Temple's inequality by Wick ordering in three dimensions

(a) A particle in three dimensions has H = −∇² + V with V = x⁴ + x²y²/10 + 2y⁴ − y²z² + z⁴ + x² + 4z² (ħ²/2m = 1). E₀ is its lowest energy. Enclose E₀ from the mean and variance of H in a Gaussian.
(b) As in (a), with V = x⁴ + x²y²/10 + 2y⁴ − y²z² + z⁴ + x² + y² + 4z².
(c) As in (a), with V = x⁴ + x²y²/10 + 2y⁴ − y²z² + z⁴ + x² + 4y² + 4z².

Bounds are rounded outwards (lower ones down, upper ones up), and energy variances are rounded up. Gaps and percentages come from the rounded numbers as printed.

(a) The ground state is unchanged by every reversal of coordinates that keeps V; let E₁ be the next such level. With V₀ = 4x² + 4y² + 4z²,
  V − V₀ = (x² + y²/20 − 3/2)² + (799/400)(y² − 200z²/799 − 770/799)² + (699/799)(z² − 385/699)² − 3055/699
V₀'s first such excited state is the one that grows as x² times its Gaussian, at 2 + 2 + 2 + 4 + 4 = 14, so E₁ ≥ 14 − 3055/699 > 48/5 = ρ. If E₁ ≥ ρ, then (H − E₀)(H − ρ) ≥ 0, so a state of mean energy η < ρ and variance σ² gives Temple's bounds η − σ²/(ρ − η) ≤ E₀ ≤ η.

If a Gaussian φ² gives x the variance α, the Wick powers :x²: = x² − α, :x³: = x³ − 3αx and :x⁴: = x⁴ − 6αx² + 3α² are orthogonal, with ⟨(:xⁿ:)²⟩ = n!αⁿ. Mixed powers are their products. In them, the constant term of Hφ/φ is η and the rest gives σ².

Take φ = e^(−x² − y² − z²), with variances (1/4, 1/4, 1/4). Then
  Hφ/φ = x⁴ + x²y²/10 + 2y⁴ − y²z² + z⁴ − 3x² − 4y² + 6
    = :x⁴: + (1/10):x²y²: + 2:y⁴: − :y²z²: + :z⁴: − (59/40):x²: − (49/40):y²: + (5/4):z²: + 791/160
  σ² = (3/32) + (1/10)²(1/64) + 2²(3/32) + (1/64) + (3/32) + (59/40)²(1/8) + (49/40)²(1/8) + (5/4)²(1/8) ≤ 1.24
with 30% of that from :y⁴:. So η = 791/160 and E₀ ≥ 791/160 − 1.24/(48/5 − 791/160) > 4.677.

Take φ = e^(−7x²/8 − 7y²/8 − 9z²/8), with variances (2/7, 2/7, 2/9). Then
  Hφ/φ = x⁴ + x²y²/10 + 2y⁴ − y²z² + z⁴ − 33x²/16 − 49y²/16 − 17z²/16 + 23/4
    = :x⁴: + (1/10):x²y²: + 2:y⁴: − :y²z²: + :z⁴: − (179/560):x²: + (869/5040):y²: − (5/336):z²: + 36871/7560
  σ² = (384/2401) + (1/10)²(64/2401) + 2²(384/2401) + (64/3969) + (128/2187) + (179/560)²(8/49) + (869/5040)²(8/49) + (5/336)²(8/81) ≤ 0.897
with 71% of that from :y⁴:. So η = 36871/7560 and E₀ ≥ 36871/7560 − 0.897/(48/5 − 36871/7560) > 4.687.

So 4.687 ≤ E₀ ≤ 4.878, a gap of 4.0% of the zero-point energy. Numerically (uncertified) E₀ ≈ 4.8310. On the same scale the lower bounds 4.677 and 4.687 miss it by 3.2% and 3.0%, and the upper bounds 4.944 and 4.878 by 2.3% and 0.97%.

(b) With V₀ = 4x² + 4y² + 4z²,
  V − V₀ = (x² + y²/20 − 3/2)² + (799/400)(y² − 200z²/799 − 570/799)² + (699/799)(z² − 95/233)² − 795/233
V₀'s first such excited state is the one that grows as x² times its Gaussian, at 2 + 2 + 2 + 4 + 4 = 14, so E₁ ≥ 14 − 795/233 > 21/2 = ρ.

Take φ = e^(−x² − y² − z²), with variances (1/4, 1/4, 1/4). Then
  Hφ/φ = x⁴ + x²y²/10 + 2y⁴ − y²z² + z⁴ − 3x² − 3y² + 6
    = :x⁴: + (1/10):x²y²: + 2:y⁴: − :y²z²: + :z⁴: − (59/40):x²: − (9/40):y²: + (5/4):z²: + 831/160
  σ² = (3/32) + (1/10)²(1/64) + 2²(3/32) + (1/64) + (3/32) + (59/40)²(1/8) + (9/40)²(1/8) + (5/4)²(1/8) ≤ 1.06
with 35% of that from :y⁴:. So η = 831/160 and E₀ ≥ 831/160 − 1.06/(21/2 − 831/160) > 4.993.

Take φ = e^(−9x²/10 − y² − 6z²/5), with variances (5/18, 1/4, 5/24). Then
  Hφ/φ = x⁴ + x²y²/10 + 2y⁴ − y²z² + z⁴ − 56x²/25 − 3y² − 44z²/25 + 31/5
    = :x⁴: + (1/10):x²y²: + 2:y⁴: − :y²z²: + :z⁴: − (329/600):x²: − (13/72):y²: − (19/25):z²: + 44519/8640
  σ² = (625/4374) + (1/10)²(25/1296) + 2²(3/32) + (25/2304) + (625/13824) + (329/600)²(25/162) + (13/72)²(1/8) + (19/25)²(25/288) ≤ 0.675
with 56% of that from :y⁴:. So η = 44519/8640 and E₀ ≥ 44519/8640 − 0.675/(21/2 − 44519/8640) > 5.026.

So 5.026 ≤ E₀ ≤ 5.153, a gap of 2.5% of the zero-point energy. Numerically (uncertified) E₀ ≈ 5.1087. On the same scale the lower bounds 4.993 and 5.026 miss it by 2.3% and 1.6%, and the upper bounds 5.194 and 5.153 by 1.7% and 0.87%.

(c) With V₀ = 4x² + 4y² + 4z²,
  V − V₀ = (x² + y²/20 − 3/2)² + (799/400)(y² − 200z²/799 + 30/799)² + (699/799)(z² + 5/233)² − 525/233
V₀'s first such excited state is the one that grows as x² times its Gaussian, at 2 + 2 + 2 + 4 + 4 = 14, so E₁ ≥ 14 − 525/233 > 117/10 = ρ.

Take φ = e^(−x² − 3y²/2 − z²), with variances (1/4, 1/6, 1/4). Then
  Hφ/φ = x⁴ + x²y²/10 + 2y⁴ − y²z² + z⁴ − 3x² − 5y² + 7
    = :x⁴: + (1/10):x²y²: + 2:y⁴: − :y²z²: + :z⁴: − (89/60):x²: − (129/40):y²: + (4/3):z²: + 1421/240
  σ² = (3/32) + (1/10)²(1/144) + 2²(1/54) + (1/144) + (3/32) + (89/60)²(1/8) + (129/40)²(1/18) + (4/3)²(1/8) ≤ 1.35
with 43% of that from :y²:. So η = 1421/240 and E₀ ≥ 1421/240 − 1.35/(117/10 − 1421/240) > 5.687.

Take φ = e^(−5x²/6 − 5y²/4 − 7z²/6), with variances (3/10, 1/5, 3/14). Then
  Hφ/φ = x⁴ + x²y²/10 + 2y⁴ − y²z² + z⁴ − 16x²/9 − 9y²/4 − 13z²/9 + 13/2
    = :x⁴: + (1/10):x²y²: + 2:y⁴: − :y²z²: + :z⁴: + (19/450):x²: − (6/175):y²: − (113/315):z²: + 71271/12250
  σ² = (243/1250) + (1/10)²(9/625) + 2²(24/625) + (9/1225) + (243/4802) + (19/450)²(9/50) + (6/175)²(2/25) + (113/315)²(9/98) ≤ 0.419
with 46% of that from :x⁴:. So η = 71271/12250 and E₀ ≥ 71271/12250 − 0.419/(117/10 − 71271/12250) > 5.746.

So 5.746 ≤ E₀ ≤ 5.819, a gap of 1.3% of the zero-point energy. Numerically (uncertified) E₀ ≈ 5.7965. On the same scale the lower bounds 5.687 and 5.746 miss it by 1.9% and 0.87%, and the upper bounds 5.921 and 5.819 by 2.1% and 0.39%.